Building the Kantorovich potential of three electrons on 9 sites of a honeycomb lattice

A finite lattice model has three electrons, at most two per site. Along two unit vectors at 60°, the sites are A (2,0), B (0,1), C (1,1), D (3,1), E (1,2), F (2,2), G (0,3), H (2,3), J (3,3):

     A
  B C   D
     E F
    G   H J

The gate-screened pair energy 200(1/r − 1/√(r² + 16)) is rounded to w = 151, 70, 55, 34, 27, 20, 18, 12 at squared distances r² = 1, 3, 4, 7, 9, 12, 13, 19. A pair on one site has w = 300. The mean occupations are ρ = A 0.3, B 0.55, C 0.4, D 0.2, E 0.35, F 0.25, G 0.5, H 0.25, J 0.2. A plan is a mixture of configurations (lists of occupied sites) with these means, and V is the least mean repulsion of any plan. No quantum state with these occupations has less.

The pair energies are
    A   B   C   D   E   F   G   H   J
A 300  70 151  70  70  55  34  27  18
B     300 151  27  70  34  55  20  12
C         300  55 151  70  70  34  20
D             300  70 151  34  70  55
E                 300 151 151  70  34
F                     300  70 151  70
G                         300  55  27
H                             300 151
J                                 300

Given any potential u on the sites, call a configuration's repulsion minus its sum of u its net energy. If c is the lowest of the 156 net energies, averaging gives V ≥ c + Σ u_i ρ_i. Start from the Hartree potential Σ_j w_ij ρ_j, rounded: u = A 269, B 320, C 377, D 226, E 376, F 308, G 315, H 242, J 172. The lowest is CFG, with c = 210 − 377 − 308 − 315 = −790, so V ≥ −790 + 913.7 = 123.7.

If every lowest configuration has at most k electrons in a set S, but ρ(S) > k, raising u on S by δ gains δ(ρ(S) − k), until a fuller configuration ties. Each step scans many sets for an S with a large gain. It lists the configurations that are lowest, then one that ties with them soonest and its present net energy.
1. S = ADJ has ρ = 0.7 but gets none from CFG. CDG has 1 there, at 159 − 377 − 226 − 315 = −759, so δ = 31. Now u = (300, 320, 377, 257, 376, 308, 315, 242, 203), c = −790, V ≥ 145.4.
2. S = ADFHJ has ρ = 1.2 but gets 1 from CDG, CFG. ABF has 2 there, at 159 − 300 − 320 − 308 = −769, so δ = 21. Now u = (321, 320, 377, 278, 376, 329, 315, 263, 224), c = −811, V ≥ 149.6.
3. S = HJ has ρ = 0.45 but gets none from ABF, CDG, CFG. BEJ has 1 there, at 116 − 320 − 376 − 224 = −804, so δ = 7. Now u = (321, 320, 377, 278, 376, 329, 315, 270, 231), c = −811, V ≥ 152.75.
4. S = AEGH has ρ = 1.4 but gets 1 from ABF, BEJ, CDG, CFG. ABE has 2 there, at 210 − 321 − 320 − 376 = −807, so δ = 4. Now u = (325, 320, 377, 278, 380, 329, 319, 274, 231), c = −815, V ≥ 154.35.
5. S = ABCGHJ has ρ = 2.2 but gets 2 from ABE, ABF, BEJ, CDG, CFG. CGH has 3 there, at 159 − 377 − 319 − 274 = −811, so δ = 4. Now u = (329, 324, 381, 278, 380, 329, 323, 278, 235), c = −823, V ≥ 155.15.
6. S = BG has ρ = 1.05 but gets 1 from ABE, ABF, BEJ, CDG, CFG, CGH. ABG has 2 there, at 159 − 329 − 324 − 323 = −817, so δ = 6. Now u = (329, 330, 381, 278, 380, 329, 329, 278, 235), c = −829, V ≥ 155.45.
7. S = DEFH has ρ = 1.05 but gets at most 1 from ABE, ABF, ABG, BEJ, BFG, CDG, CFG, CGH. BEH has 2 there, at 160 − 330 − 380 − 278 = −828, so δ = 1. Now u = (329, 330, 381, 279, 381, 330, 329, 279, 235), c = −830, V ≥ 155.5.
8. S = ADEFGHJ has ρ = 2.05 but gets 2 from ABE, ABF, BEH, BEJ, BFG, CDG, CFG, CGH. AFG has 3 there, at 159 − 329 − 330 − 329 = −829, so δ = 1. Now u = (330, 330, 381, 280, 382, 331, 330, 280, 236), c = −832, V ≥ 155.55.

The lowest configurations can now be mixed into ρ, and such a plan attains the bound:
probability | configuration | repulsion | sum of u
0.2 | BEJ | 70 + 12 + 34 = 116 | 948
0.2 | CDG | 55 + 70 + 34 = 159 | 991
0.2 | CGH | 70 + 34 + 55 = 159 | 991
0.15 | ABF | 70 + 55 + 34 = 159 | 991
0.1 | ABE | 70 + 70 + 70 = 210 | 1042
0.05 | AFG | 55 + 34 + 70 = 159 | 991
0.05 | BEH | 70 + 20 + 70 = 160 | 992
0.05 | BFG | 34 + 55 + 70 = 159 | 991
Hence V = 0.2·116 + 0.2·159 + 0.2·159 + 0.15·159 + 0.1·210 + 0.05·159 + 0.05·160 + 0.05·159 = 155.55, which is 301.08 below the mean field, ½Σ_ij w_ij ρ_i ρ_j = 456.63. Relative to that 301.08, the gap was 11% initially, 2.0% after step 2, 0.40% after step 4, 0.033% after step 6 and 0.017% after step 7.

Other starting points would have given:
trial potential | u, rounded | lowest | V ≥ | gap
zero | 0, 0, 0, 0, 0, 0, 0, 0, 0 | AGJ | 79 | 25%
the Fermi–Amaldi potential, 2/3 of Σ_j w_ij ρ_j | 179, 213, 251, 150, 251, 205, 210, 161, 114 | BFG | 139.4 | 5.4%
the potential of ρ less the one unit of charge nearest the site (its own first) | 97, 91, 167, 89, 173, 120, 101, 78, 42 | CDG | 134.7 | 6.9%